# Superexchange as a rigorous lower bound: one C–H σ bond and two unpaired electrons of triplet para-benzyne with its C6–H10 bond stretched to 2.45 Å

Triplet para-benzyne (C₆H₄, SMILES [c]1cc[c]cc1, with its heavy atoms numbered from the left), with its C6–H10 bond stretched from 1.08 to 2.45 Å. We keep 4 electrons in 4 atom-centred combinations of ROHF/6-31G orbitals of the triplet, and freeze the other 36. They are 1 = sp(C6→H10), 2 = s(H10), 3 = sp(C4), 4 = sp(C1). Only the Coulomb integrals (pp|qq) are kept, and the mean field of the others is included in h.

H = Σ h_pq E_pq + ½ Σ (pq|rs) (E_pq E_rs − δ_qr E_ps), where E_pq = a†_p↑ a_q↑ + a†_p↓ a_q↓. It is defined by these rounded integrals, in millihartree, with h_pq = h_qp and (pq|rs) = (qp|rs) = (rs|pq). Any others are zero.
h11 = −1212, h22 = −1013, h33 = −926, h44 = −1070, h12 = −82, h13 = −42, h14 = −69, h23 = 5, h24 = 13, h34 = 16
(11|11) = 651, (11|22) = 269, (11|33) = 188, (11|44) = 289, (22|22) = 604, (22|33) = 114, (22|44) = 162, (33|33) = 600, (33|44) = 170, (44|44) = 611

Proved bounds are rounded outwards, and the gaps between them come from the printed numbers. Means, estimates and other approximate numbers below are rounded one at a time, so a list of them can miss its exact total in the last digit, and one that shows as zero may just be small. The bounds and gains that are used to compare choices come from unrounded coefficients, so a proof with rounded ones can differ from them. Choices that are combined are tuned again together, so their gains do not simply add.

The aim is to bound the lowest energy E of 4 electrons from below, starting from the limit of weak hopping. Write n_p = E_pp, T_pq = E_pq + E_qp and S_p for the spin in orbital p, with numbers in place of subscripts, as in T12.

## Charges, spins and hops

H = D − 82 T12 − 42 T13 − 69 T14 + 5 T23 + 13 T24 + 16 T34,
where D depends only on the occupations. It is Σ h_pp n_p, plus (pp|pp) for each doubly occupied orbital, plus (pp|qq) n_p n_q for each p < q.

Writing the occupations of orbitals 1 to 4 in a row, D is lowest for 1111, where it is −3029. If the hops t T_pq between two singly occupied orbitals lead to occupations that are higher by Δ and Δ′, second-order perturbation theory lowers their singlet by J ≈ 2t²/Δ + 2t²/Δ′. That is Anderson's superexchange, which is an estimate and not a bound.

| hop | t | rise in D | estimated J |
| --- | --- | --- | --- |
| T12 | −82 | 384 (to 2011), 333 (to 0211) | 75.4 |
| T13 | −42 | 451 (to 2101), 424 (to 0121) | 16.1 |
| T14 | −69 | 345 (to 2110), 339 (to 0112) | 55.7 |
| T23 | 5 | 476 (to 1201), 500 (to 1021) | 0.2 |
| T24 | 13 | 423 (to 1210), 468 (to 1012) | 1.5 |
| T34 | 16 | 425 (to 1120), 446 (to 1102) | 2.4 |

## A trial state

H is small enough to diagonalize numerically, so we use the ground state to choose the total spin and up to six ways to pair the spins. Start from a spin state Φ with the occupations 1111, creating the electrons in the order of their orbitals. A bracket [pq] means that the spins of p and q are ↑↓ − ↓↑, and any other lone spin is up. Then mix in the hops, with amplitudes that are tuned between 0 and twice the estimate −t/Δ, and rounded:
Φ = 5[12] + 3[14] + [13]
X = 0.21 E12 + 0.23 E21 + 0.1 E13 + 0.09 E31 + 0.2 E14 + 0.19 E41 − 0.02 E23 − 0.06 E24 − 0.07 E43
ψ = (1 + X + X²/2) Φ
Summing exactly over its determinants gives, for the main couplings and hops,
⟨S1·S2⟩ ≈ −0.49, ⟨S1·S3⟩ ≈ −0.14, ⟨S1·S4⟩ ≈ −0.31
⟨T12⟩ ≈ 1.10, ⟨T13⟩ ≈ 0.29, ⟨T14⟩ ≈ 0.76
The hops contribute −154.7 to its energy and the rest of H −2963.7, both rounded up, so E ≤ −3118.4.

## Completing the square on each hop

When orbitals p and q hold two electrons, T_pq connects only their singlet |s⟩ to |20⟩ and |02⟩, each with the amplitude √2. For any α, α′ > 0 take the vectors x = α|20⟩ + √2 t|s⟩ and y = α′|02⟩ + √2 t|s⟩. The nonnegative operator xx†/α + yy†/α′ is then that part of t T_pq, plus α|20⟩⟨20| + α′|02⟩⟨02| + J|s⟩⟨s|. When they hold one or three electrons, T_pq has the eigenvalues ±1, so t T_pq + |t| ≥ 0. Altogether,
t T_pq ≥ −F(n_p, n_q) − J |s⟩⟨s|, with J = 2t²/α + 2t²/α′,
where F(2, 0) = α, F(0, 2) = α′, F = |t| when n_p + n_q is odd, and F = 0 otherwise. On singly occupied orbitals |s⟩⟨s| = ¼ − S_p·S_q.

A larger α gives a smaller J, but it is taken from the energy of the ionic occupations, which mustn't sink below the rest. So α can be about Δ, less |t| for each other hop that the transfer leaves with an odd number of electrons, plus the spin energy that the transfer destroys. Occupations with two transfers limit the sum of two α, and at a fixed sum, Σ t²/α is least with each α in proportion to |t|. These values were tuned numerically, and each J is rounded up. To allow for rounding, the tuning for a proof keeps 1.5 millihartree to spare on all the occupations but those of Φ.

| hop | Σ of the sizes of the other hops at its ends | α | α′ | J |
| --- | --- | --- | --- | --- |
| T12 | 129 | 362 | 311 | 80.4 |
| T13 | 172 | 385 | 358 | 19.1 |
| T14 | 153 | 304 | 298 | 63.3 |
| T23 | 153 | 62 | 50 | 1.9 |
| T24 | 172 | 102 | 81 | 7.5 |
| T34 | 129 | 152 | 167 | 6.5 |

Now H is at least D − Σ F plus spin terms. These are −J/4 for each hop whose orbitals are both singly occupied, and the Heisenberg model
80.4 S1·S2 + 19.1 S1·S3 + 63.3 S1·S4 + 1.9 S2·S3 + 7.5 S2·S4 + 6.5 S3·S4

## Bounding the spins

Each S_p·S_q lies between −¾ and ¼, which gives about −134.0. But a spin can't satisfy all its couplings at once, so split the model into clusters and bound each whole. Three spins with the couplings a, b and c have their lowest doublet at −(a + b + c)/4 − ½ √(a² + b² + c² − ab − bc − ca), because adding (a + b + c)/4 leaves an operator whose square is constant on doublets. The formula for three spins also gives the lowest singlet of four spins, with a, b, c = J12 + J34, J13 + J24, J14 + J23 in terms of their couplings. Every level of four spins that isn't a singlet appears among the four states with one spin down.

- 80.4 S1·S2 + 19.1 S1·S3 + 63.3 S1·S4 + 1.9 S2·S3 + 7.5 S2·S4 + 6.5 S3·S4 has a, b, c = 86.9, 26.6, 65.2, so the lowest singlet is near −71.1, the lowest state with one spin down near −71.3 and the state with all spins up near 44.7. It is at least −71.4.

With −J/4 for each hop between lone spins, summed and rounded down, the spin terms in 1111 are at least −71.4 − 44.7 = −116.1.

## Checking the occupations

An empty or doubly occupied orbital has no spin, so it drops out of its clusters, and what is left of each is bounded in the same way, rounding down. What remains is a classical problem: to find the lowest total among the 19 ways to occupy the orbitals. The closest contenders are these.

| occupations | D − D(1111) | Σ F | spin terms, at least | total |
| --- | --- | --- | --- | --- |
| 1111 | 0 | 0 | −116.1 | −116.1 |
| 0211 | 333 | 440 | −6.6 | −113.6 |
| 0112 | 339 | 451 | −2 | −114 |
| 2110 | 345 | 457 | −2 | −114 |
| 2011 | 384 | 491 | −6.6 | −113.6 |
| 0121 | 424 | 530 | −7.6 | −113.6 |
| 2101 | 451 | 557 | −7.6 | −113.6 |
| 0202 | 726 | 838 | 0 | −112 |
| 2020 | 756 | 868 | 0 | −112 |
| 0220 | 811 | 923 | 0 | −112 |

The other 9 have totals of at least −112. Hence E ≥ −3029 − 116.1 = −3145.1.

The lower bound is at most 26.7 below the upper bound. Evaluating each nonnegative part in ψ shows where that slack lies.

| part | slack |
| --- | --- |
| the squares for T12 | 5.9 |
| the squares for T13 | 5.9 |
| the squares for T14 | 6.8 |
| the squares for the weaker hops | 4.5 |
| the bounds on the spin terms | 1.3 |
| occupations whose total isn't the lowest | 2.0 |
| rounding of the total and of the rows above | 0.3 |

## Letting α depend on the other orbitals

A transfer can cost much less once other electrons have moved, and a single α has to respect the cheapest case. The least rise in D for each of the main hops between lone spins, first from 1111 and then from any occupations with one electron at each of its ends, is: T12, 333 and 280; T13, 424 and 388; T14, 339 and 250; T23, 476 and 387; T24, 423 and 387; T34, 425 and 372.

The other orbitals' occupations commute with T_pq, so its squares may depend on them. When they differ from those in 1111, use other values β and β′ in place of α and α′. The singlet then costs 2t²/β + 2t²/β′, and any excess over J, rounded up, becomes F(1, 1).

With everything optimized again and nothing rounded, the bound would be about −3144.3 without any β. From there, using β for one hop would gain (computed, not proved): T12, 0.6; T13, 0.1; T14, 0.3; T23, 0.1; T24, 0.0; T34, 0.1. Doing it for all of these would gain 0.9. That is too little of the gap of 26.7 to be worth a second proof.

## Result

So −3145.1 ≤ E ≤ −3118.4 is proved for this Hamiltonian. The window is 26.7 millihartree wide. Diagonalizing in floating point gives E ≈ −3118.7, which isn't part of the proof.

# The same method for two C–H σ bonds of ethanethiol with its C1–H4, C1–H5 and C1–H6 bonds stretched to 1.95 Å

Ethanethiol (C₂H₆S, SMILES CCS, with its heavy atoms numbered from the left), with its C1–H4, C1–H5 and C1–H6 bonds stretched from 1.09 to 1.95 Å. We keep 4 electrons in 4 atom-centred combinations of RHF/def2-SVP orbitals, and freeze the other 30. They are 1 = sp(C1→H6), 2 = s(H6), 3 = sp(C1→H5), 4 = s(H5). Only the Coulomb integrals (pp|qq) and the larger exchange integrals (pq|pq) are kept, and the mean field of the others is included in h.

H = Σ h_pq E_pq + ½ Σ (pq|rs) (E_pq E_rs − δ_qr E_ps), where E_pq = a†_p↑ a_q↑ + a†_p↓ a_q↓. It is defined by these rounded integrals, in millihartree, with h_pq = h_qp and (pq|rs) = (qp|rs) = (rs|pq). Any others are zero.
h11 = −1557, h22 = −1219, h33 = −1556, h44 = −1213, h12 = −122, h13 = −60, h14 = −11, h23 = −12, h24 = −9, h34 = −122
(11|11) = 651, (11|22) = 322, (11|33) = 531, (11|44) = 250, (22|22) = 640, (22|33) = 250, (22|44) = 168, (33|33) = 649, (33|44) = 321, (44|44) = 637
(13|13) = 44

The aim is to bound the lowest energy E of 4 electrons from below, starting from the limit of weak hopping.

## Charges, spins and hops

An exchange integral K = (pq|pq) contributes −2K S_p·S_q − ½ K n_p n_q, and also moves a pair between the occupations (n_p, n_q) = (2, 0) and (0, 2) with the amplitude K. Adding K to the energy of each of those two makes that pair hopping a square. Dropping these squares leaves
H ≥ D − 122 T12 − 60 T13 − 11 T14 − 12 T23 − 9 T24 − 122 T34 − 88 S1·S3,
where D depends only on the occupations. It is Σ h_pp n_p, plus (pp|pp) for each doubly occupied orbital, plus ((pp|qq) − ½ K) n_p n_q for each p < q, less K where they hold (2, 0) or (0, 2).

Writing the occupations of orbitals 1 to 4 in a row, D is lowest for 1111, where it is −3725.

| hop | t | rise in D | estimated J |
| --- | --- | --- | --- |
| T12 | −122 | 332 (to 2011), 315 (to 0211) | 184.2 |
| T13 | −60 | 98 (to 2101), 96 (to 0121) | 148.5 |
| T14 | −11 | 399 (to 2110), 389 (to 0112) | 1.2 |
| T23 | −12 | 387 (to 1201), 402 (to 1021) | 1.5 |
| T24 | −9 | 467 (to 1210), 474 (to 1012) | 0.7 |
| T34 | −122 | 326 (to 1120), 318 (to 1102) | 184.9 |

## A trial state

H is small enough to diagonalize numerically, so we use the ground state to choose the total spin and up to six ways to pair the spins. Start from a spin state Φ with the occupations 1111, creating the electrons in the order of their orbitals. A bracket [pq] means that the spins of p and q are ↑↓ − ↓↑. Then mix in the hops, with amplitudes that are tuned between 0 and twice the estimate −t/Δ, and rounded:
Φ = 10[12][34] − [13][24]
X = 0.32 E12 + 0.33 E21 + 0.16 E13 + 0.17 E31 + 0.06 E14 + 0.06 E32 + 0.32 E34 + 0.33 E43
ψ = (1 + X + X²/2) Φ
Summing exactly over its determinants gives, for the main couplings and hops,
⟨S1·S2⟩ ≈ −0.59, ⟨S1·S3⟩ ≈ 0.03, ⟨S3·S4⟩ ≈ −0.59
⟨T12⟩ ≈ 1.55, ⟨T13⟩ ≈ 0.24, ⟨T34⟩ ≈ 1.55
The hops contribute −392.0 to its energy and the rest of H −3598.9, both rounded up, so E ≤ −3990.9.

## Completing the square on each hop

These values were tuned numerically, and each J is rounded up.

| hop | Σ of the sizes of the other hops at its ends | α | α′ | J |
| --- | --- | --- | --- | --- |
| T12 | 92 | 349 | 345 | 171.6 |
| T13 | 267 | 101 | 100 | 143.3 |
| T14 | 313 | 251 | 239 | 2 |
| T23 | 313 | 261 | 274 | 2.2 |
| T24 | 267 | 15 | 15 | 21.6 |
| T34 | 92 | 345 | 349 | 171.6 |

Now H is at least D − Σ F plus spin terms. These are −J/4 for each hop whose orbitals are both singly occupied, and the Heisenberg model
171.6 S1·S2 + 55.3 S1·S3 + 2 S1·S4 + 2.2 S2·S3 + 21.6 S2·S4 + 171.6 S3·S4

## Bounding the spins

Each S_p·S_q lies between −¾ and ¼, which gives about −318.2. But a spin can't satisfy all its couplings at once, so split the model into clusters and bound each whole.

- 171.6 S1·S2 + 55.3 S1·S3 + 2 S1·S4 + 2.2 S2·S3 + 21.6 S2·S4 + 171.6 S3·S4 has a, b, c = 343.2, 76.9, 4.2, so the lowest singlet is near −260.6, the lowest state with one spin down near −105.6 and the state with all spins up near 106.1. It is at least −260.7.

With −J/4 for each hop between lone spins, summed and rounded down, the spin terms in 1111 are at least −260.7 − 128.1 = −388.8.

## Checking the occupations

What remains is a classical problem: to find the lowest total among the 19 ways to occupy the orbitals. The closest contenders are these.

| occupations | D − D(1111) | Σ F | spin terms, at least | total |
| --- | --- | --- | --- | --- |
| 1111 | 0 | 0 | −388.8 | −388.8 |
| 0220 | 420 | 805 | 0 | −385 |
| 2002 | 429 | 814 | 0 | −385 |
| 0202 | 810 | 1194 | 0 | −384 |
| 2020 | 835 | 1219 | 0 | −384 |

The other 14 have totals of at least −294.6. Hence E ≥ −3725 − 388.8 = −4113.8.

The lower bound is at most 122.9 below the upper bound.

| part | slack |
| --- | --- |
| the squares for T12 | 14.8 |
| the squares for T13 | 25.6 |
| the squares for T34 | 14.8 |
| the squares for the weaker hops | 30.7 |
| the squares for pair hopping | 2.1 |
| the bounds on the spin terms | 4.7 |
| occupations whose total isn't the lowest | 30.3 |
| rounding of the total and of the rows above | −0.1 |

## Letting α depend on the other orbitals

The least rise in D for each of the main hops between lone spins, first from 1111 and then from any occupations with one electron at each of its ends, is: T12, 315 and 94; T13, 96 and −47; T14, 389 and 311; T23, 387 and 309; T24, 467 and 324; T34, 318 and 97.

The other orbitals' occupations commute with T_pq, so its squares may depend on them. When they differ from those in 1111, use other values β and β′ in place of α and α′.

With everything optimized again and nothing rounded, the bound would be about −4112.5 without any β. From there, using β for one hop would gain (computed, not proved): T12, 40.6; T13, 35.5; T14, 0.2; T23, 0.2; T24, 8.6; T34, 40.6. Doing it for all of these would gain 57.3. A hop can help with others though not alone, so start from all of them, and leave out each in turn, smallest gain first, if nine tenths of that total remains. Do it for T12 and T13.

| hop | α | α′ | J | β, β′ and F(1, 1) |
| --- | --- | --- | --- | --- |
| T12 | 414 | 397 | 146.9 | 332, 318, 36.4 |
| T13 | 149 | 147 | 97.4 | 25, 24, 490.6 |
| T14 | 215 | 214 | 2.3 | none |
| T23 | 233 | 235 | 2.5 | none |
| T24 | 25 | 27 | 12.5 | none |
| T34 | 382 | 374 | 157.6 | none |

The clusters become
- 146.9 S1·S2 + 9.4 S1·S3 + 2.3 S1·S4 + 2.5 S2·S3 + 12.5 S2·S4 + 157.6 S3·S4 has a, b, c = 304.5, 21.9, 4.8, so the lowest singlet is near −228.6, the lowest state with one spin down near −83.0 and the state with all spins up near 82.8. It is at least −228.6.

With −J/4 for each hop between lone spins, summed and rounded down, the spin terms in 1111 are at least −228.6 − 104.8 = −333.4.

| occupations | D − D(1111) | Σ F | spin terms, at least | total |
| --- | --- | --- | --- | --- |
| 1111 | 0 | 0 | −333.4 | −333.4 |
| 0121 | 96 | 414 | −12.6 | −330.6 |
| 2101 | 98 | 416 | −12.6 | −330.6 |
| 0211 | 315 | 489 | −157.6 | −331.6 |
| 1102 | 318 | 502.4 | −147 | −331.4 |
| 1120 | 326 | 510.4 | −147 | −331.4 |
| 2011 | 332 | 506 | −157.6 | −331.6 |
| 0220 | 420 | 749 | 0 | −329 |
| 1210 | 467 | 782.6 | −31.5 | −347.1 |
| 1012 | 474 | 784.6 | −31.5 | −342.1 |

The other 9 have totals of at least −329. Hence E ≥ −3725 − 347.1 = −4072.1.

The lower bound is at most 81.2 below the upper bound.

| part | slack |
| --- | --- |
| the squares for T12 | 6.8 |
| the squares for T13 | 17.7 |
| the squares for T34 | 9.6 |
| the squares for the weaker hops | 27.7 |
| the squares for pair hopping | 2.1 |
| the bounds on the spin terms | 1.1 |
| occupations whose total isn't the lowest | 16.1 |
| rounding of the total and of the rows above | 0.1 |

## Result

So −4072.1 ≤ E ≤ −3990.9 is proved for this Hamiltonian. The window is 81.2 millihartree wide. Diagonalizing in floating point gives E ≈ −3998.9, which isn't part of the proof.

# The same method for 5 electrons in 5 orbitals of the vinoxy radical with its C2–O bond stretched to 2.70 Å

The vinoxy radical (C₂H₃O, SMILES [CH2]C=O, with its heavy atoms numbered from the left), with its C2–O bond stretched from 1.23 to 2.70 Å. Bond lengths in Å: C1–C2 1.41. We keep 5 electrons in 5 atom-centred combinations of ROHF/6-31G orbitals of the doublet, and freeze the other 18. They are 1 = sp(C2→O), 2 = p(O→C2), 3 = pz(C1), 4 = pz(C2), 5 = pz(O). Only the Coulomb integrals (pp|qq) and the larger exchange integrals (pq|pq) are kept, and the mean field of the others is included in h.

H = Σ h_pq E_pq + ½ Σ (pq|rs) (E_pq E_rs − δ_qr E_ps), where E_pq = a†_p↑ a_q↑ + a†_p↓ a_q↓. It is defined by these rounded integrals, in units of 5 millihartree, with h_pq = h_qp and (pq|rs) = (qp|rs) = (rs|pq). Any others are zero.
h11 = −336, h22 = −385, h33 = −256, h44 = −317, h55 = −392, h12 = −17, h34 = −26, h45 = −2
(11|11) = 126, (11|22) = 51, (11|33) = 60, (11|44) = 109, (11|55) = 45, (22|22) = 144, (22|33) = 31, (22|44) = 42, (22|55) = 137, (33|33) = 121, (33|44) = 63, (33|55) = 28, (44|44) = 122, (44|55) = 38, (55|55) = 163
(14|14) = 8, (25|25) = 8

The aim is to bound the lowest energy E of 5 electrons from below, starting from the limit of weak hopping.

## Charges, spins and hops

An exchange integral K = (pq|pq) contributes −2K S_p·S_q − ½ K n_p n_q, and also moves a pair between the occupations (n_p, n_q) = (2, 0) and (0, 2) with the amplitude K. Adding K to the energy of each of those two makes that pair hopping a square. Dropping these squares leaves
H ≥ D − 17 T12 − 26 T34 − 2 T45 − 16 S1·S4 − 16 S2·S5,
where D depends only on the occupations. It is Σ h_pp n_p, plus (pp|pp) for each doubly occupied orbital, plus ((pp|qq) − ½ K) n_p n_q for each p < q, less K where they hold (2, 0) or (0, 2).

Writing the occupations of orbitals 1 to 5 in a row, D is lowest for 11111, where it is −1090.

| hop | t | rise in D | estimated J |
| --- | --- | --- | --- |
| T12 | −17 | 128 (to 20111), 40 (to 02111) | 18.97 |
| T34 | −26 | 53 (to 11201), 64 (to 11021) | 46.63 |
| T45 | −2 | 163 (to 11120), 46 (to 11102) | 0.22 |

## A trial state

H is small enough to diagonalize numerically, so we use the ground state to choose the total spin and up to six ways to pair the spins. Start from a spin state Φ with the occupations 11111, creating the electrons in the order of their orbitals. A bracket [pq] means that the spins of p and q are ↑↓ − ↓↑, and any other lone spin is up. Then mix in the hops, with amplitudes that are tuned between 0 and twice the estimate −t/Δ, and rounded:
Φ = 10[12][34] + 4[15][34] + 3[13][24] − [13][25]
X = 0.14 E12 + 0.36 E21 + 0.35 E34 + 0.35 E43 + 0.01 E45 + 0.03 E54
ψ = (1 + X + X²/2) Φ
Summing exactly over its determinants gives, for the main couplings and hops,
⟨S1·S2⟩ ≈ −0.57, ⟨S1·S4⟩ ≈ 0.07, ⟨S2·S5⟩ ≈ 0.16, ⟨S3·S4⟩ ≈ −0.57
⟨T12⟩ ≈ 1.24, ⟨T34⟩ ≈ 1.66
The hops contribute −64.399 to its energy and the rest of H −1072.365, both rounded up, so E ≤ −1136.76.

## Completing the square on each hop

These values were tuned numerically, and each J is rounded up.

| hop | Σ of the sizes of the other hops at its ends | α | α′ | J |
| --- | --- | --- | --- | --- |
| T12 | 0 | 41 | 50 | 25.66 |
| T34 | 2 | 86 | 72 | 34.5 |
| T45 | 26 | 22 | 2.8 | 3.23 |

Now H is at least D − Σ F plus spin terms. These are −J/4 for each hop whose orbitals are both singly occupied, and the Heisenberg model
25.66 S1·S2 − 16 S1·S4 − 16 S2·S5 + 34.5 S3·S4 + 3.23 S4·S5

## Bounding the spins

Each S_p·S_q lies between −¾ and ¼, which gives about −55.54. But a spin can't satisfy all its couplings at once, so split the model into clusters and bound each whole.

The α were tuned for the clusters 1234, 1245 and 1345, which came from an earlier search like the one below, but with the estimated J. Now search again with the tuned J, among the four connected sets of four spins.

| cluster of spins | its couplings, bounded separately | their mean in ψ | their lowest eigenvalue |
| --- | --- | --- | --- |
| 1234 | −49.12 | −35.18 | −45.82 |
| 1245 | −29.67 | −18.27 | −25.60 |
| 1345 | −32.30 | −20.73 | −27.51 |
| 2345 | −32.30 | −22.22 | −29.93 |

The cluster 1345 gains the most. The table has at most the nine best, and only those are tried below. Clusters that overlap must share the couplings that they have in common, and the best shares are found numerically.
A further cluster would now gain: 1234, 0.60; 1245, 3.08; 2345, 0.08. Add 1245.
A further cluster would now gain: 1234, 0.00; 2345, 0.00. That is too little, so stop there.

- −7.4 S1·S4 + 34.5 S3·S4 + 4.63 S4·S5 has a, b, c = 4.63, −7.4, 34.5, so the lowest singlet is near −26.62, the lowest state with one spin down near −26.15 and the state with all spins up near 7.93. It is at least −26.62.
- 25.66 S1·S2 − 8.6 S1·S4 − 16 S2·S5 − 1.4 S4·S5 has a, b, c = 24.26, −24.6, 0, so the lowest singlet is near −21.07, the lowest state with one spin down near −21.05 and the state with all spins up near −0.09. It is at least −21.08.

These add up to −47.7, and the lowest eigenvalue of their sum is about −47.39 (computed). With −J/4 for each hop between lone spins, summed and rounded down, the spin terms in 11111 are at least −47.7 − 15.85 = −63.55.

## Checking the occupations

What remains is a classical problem: to find the lowest total among the 51 ways to occupy the orbitals. The closest contenders are these.

| occupations | D − D(11111) | Σ F | spin terms, at least | total |
| --- | --- | --- | --- | --- |
| 11111 | 0 | 0 | −63.55 | −63.55 |
| 20102 | 7 | 69.8 | 0 | −62.8 |
| 02120 | 36 | 98 | 0 | −62 |
| 11201 | 53 | 88 | −27.04 | −62.04 |
| 02021 | 62 | 124 | 0 | −62 |

The other 46 have totals of at least −53.93. Hence E ≥ −1090 − 63.55 = −1153.55.

The lower bound is at most 16.79 below the upper bound.

| part | slack |
| --- | --- |
| the squares for T12 | 6.21 |
| the squares for T34 | 1.18 |
| the squares for T45 | 1.12 |
| the squares for pair hopping | 0.20 |
| the bounds on the spin terms | 0.46 |
| occupations whose total isn't the lowest | 7.61 |
| rounding of the total and of the rows above | 0.01 |

## Letting α depend on the other orbitals

The least rise in D for each of the main hops between lone spins, first from 11111 and then from any occupations with one electron at each of its ends, is: T12, 40 and −127; T34, 53 and 10; T45, 46 and −121.

The other orbitals' occupations commute with T_pq, so its squares may depend on them. When they differ from those in 11111, use other values β and β′ in place of α and α′.

With everything optimized again and nothing rounded, and the shares fitted to all the occupations and not just to 11111, the bound would be about −1153.00 without any β. From there, using β for one hop would gain (computed, not proved): T12, 8.39; T34, 3.85; T45, 1.10. Doing it for all of these would gain 9.82. A hop can help with others though not alone, so start from all of them, and leave out each in turn, smallest gain first, if nine tenths of that total remains. Do it for T12 and T34.

| hop | α | α′ | J | β, β′ and F(1, 1) |
| --- | --- | --- | --- | --- |
| T12 | 145 | 57 | 14.13 | 31, 46, 17.09 |
| T34 | 71 | 82 | 35.54 | 89, 67, 0 |
| T45 | 17 | 3 | 3.14 | none |

The clusters become
- −10.6 S1·S4 + 35.54 S3·S4 + 4.34 S4·S5 has a, b, c = 4.34, −10.6, 35.54, so the lowest singlet is near −27.71, the lowest state with one spin down near −27.12 and the state with all spins up near 7.32. It is at least −27.71.
- 14.13 S1·S2 − 5.4 S1·S4 − 16 S2·S5 − 1.2 S4·S5 has a, b, c = 12.93, −21.4, 0, so the lowest singlet is near −12.90, the lowest state with one spin down near −12.88 and the state with all spins up near −2.12. It is at least −12.9.

With −J/4 for each hop between lone spins, summed and rounded down, the spin terms in 11111 are at least −40.61 − 13.21 = −53.82.

| occupations | D − D(11111) | Σ F | spin terms, at least | total |
| --- | --- | --- | --- | --- |
| 11111 | 0 | 0 | −53.82 | −53.82 |
| 10112 | 2 | 19 | −37.41 | −54.41 |
| 20102 | 7 | 60 | 0 | −53 |
| 02120 | 36 | 89 | 0 | −53 |
| 02111 | 40 | 57 | −36.74 | −53.74 |
| 11201 | 53 | 90.09 | −16.13 | −53.22 |
| 10202 | 56 | 109 | 0 | −53 |
| 02021 | 62 | 115 | 0 | −53 |
| 11021 | 64 | 101.09 | −16.13 | −53.22 |
| 20111 | 128 | 145 | −36.74 | −53.74 |

The other 41 have totals of at least −42. Hence E ≥ −1090 − 54.41 = −1144.41.

The lower bound is at most 7.65 below the upper bound.

| part | slack |
| --- | --- |
| the squares for T12 | 2.07 |
| the squares for T34 | 1.47 |
| the squares for T45 | 1.10 |
| the squares for pair hopping | 0.20 |
| the bounds on the spin terms | 0.30 |
| occupations whose total isn't the lowest | 2.51 |

## Result

So −1144.41 ≤ E ≤ −1136.76 is proved for this Hamiltonian. The window is 7.65 wide (about 38 millihartree). Diagonalizing in floating point gives E ≈ −1137.60, which isn't part of the proof.